Local energies for the quantum dimer model on a graph of twelve sites and 16 bonds

The bonds ⟨ij⟩ are 1–2, 1–3, 2–4, 3–4, 3–5, 4–6, 5–6, 5–7, 5–8, 6–9, 7–10, 8–9, 8–10, 8–11, 9–12, 11–12. The states are the coverings of all sites by disjoint bonds. Each way of re-pairing two dimers has amplitude −t, and adds v to the energy of the covering that allows it. Enclose the lowest eigenvalue E₀ for
  (a) t = 1; v = 0
  (b) t = 2; v = 3
  (c) t = 1; v = 2

Bounds are rounded outwards (lower ones down, upper ones up). Percentages come from the rounded numbers as printed.

(a) No off-diagonal element is positive, so by Perron–Frobenius some ground state is nonnegative and has every symmetry. The amplitudes are ψ₁ on [1–2 3–4 5–6 7–10 8–9 11–12], ψ₂ on [1–2 3–4 5–6 7–10 8–11 9–12], ψ₃ on [1–2 3–4 5–7 6–9 8–10 11–12], ψ₄ on [1–2 3–4 5–8 6–9 7–10 11–12], ψ₅ on [1–2 3–5 4–6 7–10 8–9 11–12], ψ₆ on [1–2 3–5 4–6 7–10 8–11 9–12], ψ₇ on [1–3 2–4 5–6 7–10 8–9 11–12], ψ₈ on [1–3 2–4 5–6 7–10 8–11 9–12], ψ₉ on [1–3 2–4 5–7 6–9 8–10 11–12], ψ₁₀ on [1–3 2–4 5–8 6–9 7–10 11–12]. On the amplitudes, H acts as
  (Hψ)₁ = −ψ₂ − ψ₄ − ψ₅ − ψ₇
  (Hψ)₂ = −ψ₁ − ψ₆ − ψ₈
  (Hψ)₃ = −ψ₄ − ψ₉
  (Hψ)₄ = −ψ₁ − ψ₃ − ψ₁₀
  (Hψ)₅ = −ψ₁ − ψ₆
  (Hψ)₆ = −ψ₂ − ψ₅
  (Hψ)₇ = −ψ₁ − ψ₈ − ψ₁₀
  (Hψ)₈ = −ψ₂ − ψ₇
  (Hψ)₉ = −ψ₃ − ψ₁₀
  (Hψ)₁₀ = −ψ₄ − ψ₇ − ψ₉
The row sums are −4, −3, −2, −3, −2, −2, −3, −2, −2, −3, so E₀ ≥ −4 (Gershgorin).

For any positive ψ, the lowest level is a weighted average of the entry-by-entry ratios Hψ/ψ, as the overlap of ψ with that nonnegative ground state shows. So the least ratio is a lower bound (Barta), while ⟨H⟩ is an upper bound. ψ = (4, 3, 2, 3, 2, 2, 3, 2, 2, 3) gives Hψ = (−11, −8, −5, −9, −6, −5, −9, −6, −5, −8), with ratios of about −2.75, −2.67, −2.5, −3, −3, −2.5, −3, −3, −2.5, −2.67. The least gives E₀ ≥ −3, and ⟨H⟩ = (−44 − 24 − 10 − 27 − 12 − 10 − 27 − 12 − 10 − 24)/(16 + 9 + 4 + 9 + 4 + 4 + 9 + 4 + 4 + 9) = −25/9 ≤ −2.7777.

ψ = (14, 10, 6, 11, 7, 6, 12, 8, 6, 11) gives Hψ = (−40, −28, −17, −31, −20, −17, −33, −22, −17, −29), with ratios of about −2.86, −2.8, −2.83, −2.82, −2.86, −2.83, −2.75, −2.75, −2.83, −2.64. The least gives E₀ ≥ −20/7 ≥ −2.8572, and ⟨H⟩ = (−560 − 280 − 102 − 341 − 140 − 102 − 396 − 176 − 102 − 319)/(196 + 100 + 36 + 121 + 49 + 36 + 144 + 64 + 36 + 121) = −2518/903 ≤ −2.7884.

Hence −2.8572 ≤ E₀ ≤ −2.7884, a gap of 2.5% of the trial energy's depth below the best unsymmetrized configuration (at 0). Numerically (uncertified) E₀ ≈ −2.7910, so the lower bound has 96% of the slack.

(b) Now
  (Hψ)₁ = 12ψ₁ − 2ψ₂ − 2ψ₄ − 2ψ₅ − 2ψ₇
  (Hψ)₂ = −2ψ₁ + 9ψ₂ − 2ψ₆ − 2ψ₈
  (Hψ)₃ = 6ψ₃ − 2ψ₄ − 2ψ₉
  (Hψ)₄ = −2ψ₁ − 2ψ₃ + 9ψ₄ − 2ψ₁₀
  (Hψ)₅ = −2ψ₁ + 6ψ₅ − 2ψ₆
  (Hψ)₆ = −2ψ₂ − 2ψ₅ + 6ψ₆
  (Hψ)₇ = −2ψ₁ + 9ψ₇ − 2ψ₈ − 2ψ₁₀
  (Hψ)₈ = −2ψ₂ − 2ψ₇ + 6ψ₈
  (Hψ)₉ = −2ψ₃ + 6ψ₉ − 2ψ₁₀
  (Hψ)₁₀ = −2ψ₄ − 2ψ₇ − 2ψ₉ + 9ψ₁₀
The row sums are 4, 3, 2, 3, 2, 2, 3, 2, 2, 3, so E₀ ≥ 2.

ψ = (4, 5, 5, 4, 6, 6, 4, 5, 5, 4) gives Hψ = (10, 15, 12, 10, 16, 14, 10, 12, 12, 10), with ratios of about 2.5, 3, 2.4, 2.5, 2.67, 2.33, 2.5, 2.4, 2.4, 2.5. The least gives E₀ ≥ 7/3 ≥ 2.3333, and ⟨H⟩ = (40 + 75 + 60 + 40 + 96 + 84 + 40 + 60 + 60 + 40)/(16 + 25 + 25 + 16 + 36 + 36 + 16 + 25 + 25 + 16) = 595/236 ≤ 2.5212.

ψ = (13, 15, 20, 15, 18, 19, 14, 17, 20, 15) gives Hψ = (32, 37, 50, 39, 44, 48, 36, 44, 50, 37), with ratios of about 2.46, 2.47, 2.5, 2.6, 2.44, 2.53, 2.57, 2.59, 2.5, 2.47. The least gives E₀ ≥ 22/9 ≥ 2.4444, and ⟨H⟩ = (416 + 555 + 1000 + 585 + 792 + 912 + 504 + 748 + 1000 + 555)/(169 + 225 + 400 + 225 + 324 + 361 + 196 + 289 + 400 + 225) = 7067/2814 ≤ 2.5114.

Hence 2.4444 ≤ E₀ ≤ 2.5114, a gap of 1.9% of the trial energy's depth below the best unsymmetrized configuration (at 6). Numerically E₀ ≈ 2.5107, so the lower bound has 99% of the slack.

(c) Now
  (Hψ)₁ = 8ψ₁ − ψ₂ − ψ₄ − ψ₅ − ψ₇
  (Hψ)₂ = −ψ₁ + 6ψ₂ − ψ₆ − ψ₈
  (Hψ)₃ = 4ψ₃ − ψ₄ − ψ₉
  (Hψ)₄ = −ψ₁ − ψ₃ + 6ψ₄ − ψ₁₀
  (Hψ)₅ = −ψ₁ + 4ψ₅ − ψ₆
  (Hψ)₆ = −ψ₂ − ψ₅ + 4ψ₆
  (Hψ)₇ = −ψ₁ + 6ψ₇ − ψ₈ − ψ₁₀
  (Hψ)₈ = −ψ₂ − ψ₇ + 4ψ₈
  (Hψ)₉ = −ψ₃ + 4ψ₉ − ψ₁₀
  (Hψ)₁₀ = −ψ₄ − ψ₇ − ψ₉ + 6ψ₁₀
The row sums are 4, 3, 2, 3, 2, 2, 3, 2, 2, 3, so E₀ ≥ 2.

ψ = (3, 4, 5, 3, 6, 6, 3, 5, 5, 3) gives Hψ = (8, 10, 12, 7, 15, 14, 7, 13, 12, 7), with ratios of about 2.67, 2.5, 2.4, 2.33, 2.5, 2.33, 2.33, 2.6, 2.4, 2.33. The least gives E₀ ≥ 7/3 ≥ 2.3333, and ⟨H⟩ = (24 + 40 + 60 + 21 + 90 + 84 + 21 + 65 + 60 + 21)/(9 + 16 + 25 + 9 + 36 + 36 + 9 + 25 + 25 + 9) = 486/199 ≤ 2.4423.

ψ = (8, 10, 17, 10, 15, 16, 9, 12, 17, 10) gives Hψ = (20, 24, 41, 25, 36, 39, 24, 29, 41, 24), with ratios of about 2.5, 2.4, 2.41, 2.5, 2.4, 2.44, 2.67, 2.42, 2.41, 2.4. The least gives E₀ ≥ 12/5 = 2.4, and ⟨H⟩ = (160 + 240 + 697 + 250 + 540 + 624 + 216 + 348 + 697 + 240)/(64 + 100 + 289 + 100 + 225 + 256 + 81 + 144 + 289 + 100) = 1003/412 ≤ 2.4345.

Hence 2.4 ≤ E₀ ≤ 2.4345, a gap of 2.2% of the trial energy's depth below the best unsymmetrized configuration (at 4). Numerically E₀ ≈ 2.4331, so the lower bound has 96% of the slack.